A particle in a wavy disc with the harmonics 2, 3 and 4

A hard wall follows (0.8ρ cos t, ρ sin t), with ρ = 1 + 0.2 cos 2t + 0.05 cos 3t + 0.05 cos 4t. Bound the lowest eigenvalue λ of the continuum −∇² inside.

Bounds, including those on the sums u and v, are rounded outwards (lower ones down, upper ones up). Percentages come from the printed bounds.

The area is 0.818π, so Faber–Krahn gives λ ≥ 7.069. In polar coordinates, these two sums solve −∇²ψ = k²ψ exactly, for k = 2.66 and 2.73:

u = J₀(2.66r) + 0.26 J₂(2.66r) cos 2θ + 0.32 J₃(2.66r) cos 3θ + 0.43 J₄(2.66r) cos 4θ − 1.3 J₅(2.66r) cos 5θ − 5.4 J₆(2.66r) cos 6θ
v = J₀(2.73r) − 0.04 J₁(2.73r) cos θ + 0.26 J₂(2.73r) cos 2θ + 0.33 J₃(2.73r) cos 3θ + 0.4 J₄(2.73r) cos 4θ − 1.2 J₅(2.73r) cos 5θ − 4.7 J₆(2.73r) cos 6θ

Along the part of the wall that symmetry doesn't repeat, with each term rounded to four decimals and left out if that gives zero:

t | r, θ | u on the wall | v on the wall
0° | 1.040, 0.0° | −0.1711 + 0.1236 + 0.0853 + 0.0441 − 0.0396 − 0.0398 = 0.0025 | −0.2008 − 0.0159 + 0.1248 + 0.0924 + 0.0446 − 0.0409 − 0.0398 = −0.0356
15° | 1.005, 18.5° | −0.1309 + 0.0969 + 0.0451 + 0.0109 + 0.0015 + 0.0119 = 0.0354 | −0.1617 − 0.0162 + 0.0983 + 0.0490 + 0.0110 + 0.0016 + 0.0119 = −0.0061
30° | 0.918, 35.8° | −0.0197 + 0.0359 − 0.0198 − 0.0235 + 0.0229 + 0.0165 = 0.0123 | −0.0521 − 0.0161 + 0.0366 − 0.0216 − 0.0239 + 0.0237 + 0.0166 = −0.0368
45° | 0.828, 51.3° | 0.1086 − 0.0226 − 0.0469 − 0.0186 + 0.0033 − 0.0069 = 0.0169 | 0.0767 − 0.0137 − 0.0232 − 0.0513 − 0.0189 + 0.0034 − 0.0070 = −0.0340
60° | 0.787, 65.2° | 0.1703 − 0.0629 − 0.0444 − 0.0027 − 0.0094 − 0.0072 = 0.0437 | 0.1392 − 0.0094 − 0.0649 − 0.0488 − 0.0028 − 0.0098 − 0.0073 = −0.0038
75° | 0.807, 77.9° | 0.1409 − 0.0911 − 0.0290 + 0.0125 − 0.0110 + 0.0029 = 0.0252 | 0.1093 − 0.0047 − 0.0938 − 0.0318 + 0.0127 − 0.0115 + 0.0029 = −0.0169
90° | 0.850, 90.0° | 0.0767 − 0.1058 + 0.0225 + 0.0130 = 0.0064 | 0.0445 − 0.1086 + 0.0229 + 0.0131 = −0.0281
105° | 0.876, 102.1° | 0.0388 − 0.0995 + 0.0352 + 0.0166 + 0.0161 + 0.0046 = 0.0118 | 0.0064 + 0.0044 − 0.1019 + 0.0384 + 0.0169 + 0.0167 + 0.0047 = −0.0144
120° | 0.882, 114.8° | 0.0303 − 0.0712 + 0.0581 − 0.0041 + 0.0158 − 0.0137 = 0.0152 | −0.0021 + 0.0087 − 0.0729 + 0.0635 − 0.0041 + 0.0164 − 0.0138 = −0.0043
135° | 0.892, 128.7° | 0.0164 − 0.0243 + 0.0556 − 0.0241 − 0.0046 − 0.0105 = 0.0085 | −0.0160 + 0.0128 − 0.0249 + 0.0607 − 0.0244 − 0.0048 − 0.0106 = −0.0072
150° | 0.918, 144.2° | −0.0197 + 0.0359 + 0.0198 − 0.0235 − 0.0229 + 0.0165 = 0.0061 | −0.0521 + 0.0161 + 0.0366 + 0.0216 − 0.0239 − 0.0237 + 0.0166 = −0.0088
165° | 0.948, 161.5° | −0.0586 + 0.0932 − 0.0399 + 0.0090 − 0.0012 + 0.0086 = 0.0111 | −0.0907 + 0.0180 + 0.0949 − 0.0435 + 0.0091 − 0.0012 + 0.0086 = −0.0048
180° | 0.960, 180.0° | −0.0747 + 0.1178 − 0.0725 + 0.0340 + 0.0279 − 0.0257 = 0.0068 | −0.1065 + 0.0186 + 0.1200 − 0.0789 + 0.0345 + 0.0288 − 0.0258 = −0.0093

A fine grid with a bound on the second derivative proves u ≥ 0.0025 and v ≤ −0.0030 on the whole wall. As v(0) = 1, a nodal domain of v lies inside, so λ ≤ 2.73² = 7.4529. If u were negative somewhere inside, that nodal domain would have the level 2.66², and so by Faber–Krahn an area of at least 0.8173π. For r ≤ 0.1, |Jₘ(x)| ≤ (x/2)ᵐ/m! gives u ≥ J₀(0.266) − 0.003 > 0. The remaining area 0.808π is too small. So u is positive, and by Barta λ ≥ 2.66² = 7.0756. Linear programs for the coefficients, which must leave a margin for the gaps in the grid, give:

highest order | lower | upper | gap/upper | time
0 | 5.34 | 9.35 | 43% | 0.2 s
1 | 5.77 | 8.48 | 32% | 0.4 s
2 | 6.59 | 8.13 | 19% | 0.3 s
4 | 6.93 | 7.62 | 9.1% | 0.4 s
7 | 7.13 | 7.40 | 3.6% | 0.6 s
11 | 7.239 | 7.299 | 0.82% | 0.9 s
17 | 7.260 | 7.278 | 0.25% | 1.5 s

The best lower bound, 7.260, beats Faber–Krahn by 2.7%.